Bose–Bose mixture on the honeycomb lattice at filling 1/4 + 1/4

Each site of the infinite honeycomb lattice holds any number of bosons a and b, with n = n_a + n_b. A site has 3 neighbours.
H = −Σ_⟨ij⟩ K_ij + Σ u_i, with K_ij = a_i†a_j + ½b_i†b_j + h.c. and u = 10n_a(n_a − 1) + 20n_b(n_b − 1) + 15n_a n_b.
Bound e, the lowest energy per site at mean density ⟨n_a⟩ = 1/4 and ⟨n_b⟩ = 1/4.

Bounds and percentage ranges are rounded outwards (lower ends down, upper ends up). Gaps and other percentages come from the printed numbers.

Anderson's bound writes H as a sum of overlapping cluster Hamiltonians h, each at least its lowest level. A chemical potential handles the density: replacing u by v = u + 0.8n_a − 0.7n_b shifts e by 0.025. Each h conserves N = Σ n, so small N can be diagonalized (levels at or near the minimum are rounded down, to certified floors). For the tail of large N, h is bounded by a sum of one-site floors, since K_ij ≤ κ_i + κ_j with κ = n_a + ½n_b, and minimizing over the composition gives u ≥ (115/12)n² − 10n_a − 20n_b. Of the coefficients of n_a and n_b, the lower is used for n.
A bond has h = −K₁₂ + (1/3)(v₁ + v₂). On |a, b⟩, |ab, 0⟩ (symmetrized) it is [1/30, −3/2; −3/2, 151/30]. For N = 0…4 the lowest levels, with their (N_a, N_b), are 0, −0.7334 (1, 0), −0.541 (0, 2), 3.715 (1, 2), 9.436 (2, 2). For whole n the floor is (115/36)n² − 7.4n ≥ 9n − 20.45 on each end, so h ≥ 9N − 40.9, which is at least 4.1 from N = 5 on. So e ≥ −0.025 + 3/2 × (−0.7334) ≥ −1.126.

For the star of bonds around a site, let h be 0.54u + 0.6n_a − 0.08n_b at the centre, plus the mean of 0.46u + 0.5n_a − 0.01n_b − 1.5K over its 3 neighbours. For N = 0…5 the lowest levels, with their (N_a, N_b), are 0, −0.509 (1, 0), −0.5894 (1, 1), −0.517 (0, 3), −0.167 (0, 4), 2.182 (1, 4), and none is below 4.600 from there to N = 9. For whole n the floor is 5.175n² − 11.63n ≥ 5n − 12.56 on the centre and (529/360)n² − 3.32n ≥ 5n − 11.735 on each of 3 tips, so h ≥ 5N − 47.765, which is at least 2.235 from N = 10 on. The stars add up to H with u replaced by u + 1.1n_a − 0.09n_b, so e ≥ −0.2525 − 0.5894 ≥ −0.842.

Trial states bound e from above. The best Gutzwiller product of one-site states that was found has probabilities P(0), P(1), … ≈ 0.505, 0.491, 0.004, <0.001, … with |⟨a⟩| = 0.40 and |⟨b⟩| = 0.39. From its unrounded amplitudes, on-site energy 0.076 and hopping −0.714 give e ≤ −0.638. Products of clusters of 2 sites, holding 1/3 of the bonds, give −0.660. Those of 4 sites, holding 1/2 of the bonds, give −0.672.

In the table, a cluster's bonds first have equal weights within a class, each with its share of its ends. Then each u, n_a, n_b and bond gets its own weight. The chemical potential is optimized for every entry. Sectors up to the listed N are certified one by one, on symmetric states, which hold the lowest level by Perron–Frobenius. Gaps from the reweighted bounds to −0.672 are relative to T = 0.742, the size of the hopping energy in the cluster product.
clusters | sites | N ≤ | states in the largest sector | e ≥ (equal) | e ≥ (reweighted) | gap | seconds
bonds | 2 | 18 | 50 | −1.126 | −1.126 | 61% | 0.5
pairs of adjacent bonds | 3 | 8 | 117 | −0.892 | −0.881 | 28% | 0.4
stars | 4 | 10 | 596 | −0.843 | −0.842 | 23% | 2

For the stars, leaving the weights of n or of u unoptimized gives −0.843 or −0.843. With all weights free, also making equivalent sites agree on every P(n) up to n = 4 adds nothing visible. At the reweighted optimum (−0.842) the 4-site cluster has N = 2, and P(n) ≈ 0.505, 0.490, 0.005, <0.001, … on a site of degree 3, against 0.504, 0.492, 0.004, <0.001, … in the cluster product. Thus −0.842 ≤ e ≤ −0.672, and the Gutzwiller bound is too high by 4.5% to 28% of T.

With the hopping scaled by s, using reweighted stars:
s | e ≥ | Gutzwiller e ≤
1/4 | −0.195 | −0.145
1/2 | −0.401 | −0.300
3/4 | −0.617 | −0.464
5/4 | −1.075 | −0.821
3/2 | −1.313 | −1.013
2 | −1.804 | −1.419
As e is concave in s, the true hopping energy at s = 1 is at least (−1.804 + 0.672)/1 = −1.132 and at most (−0.672 + 0.195)/0.75 = −0.636.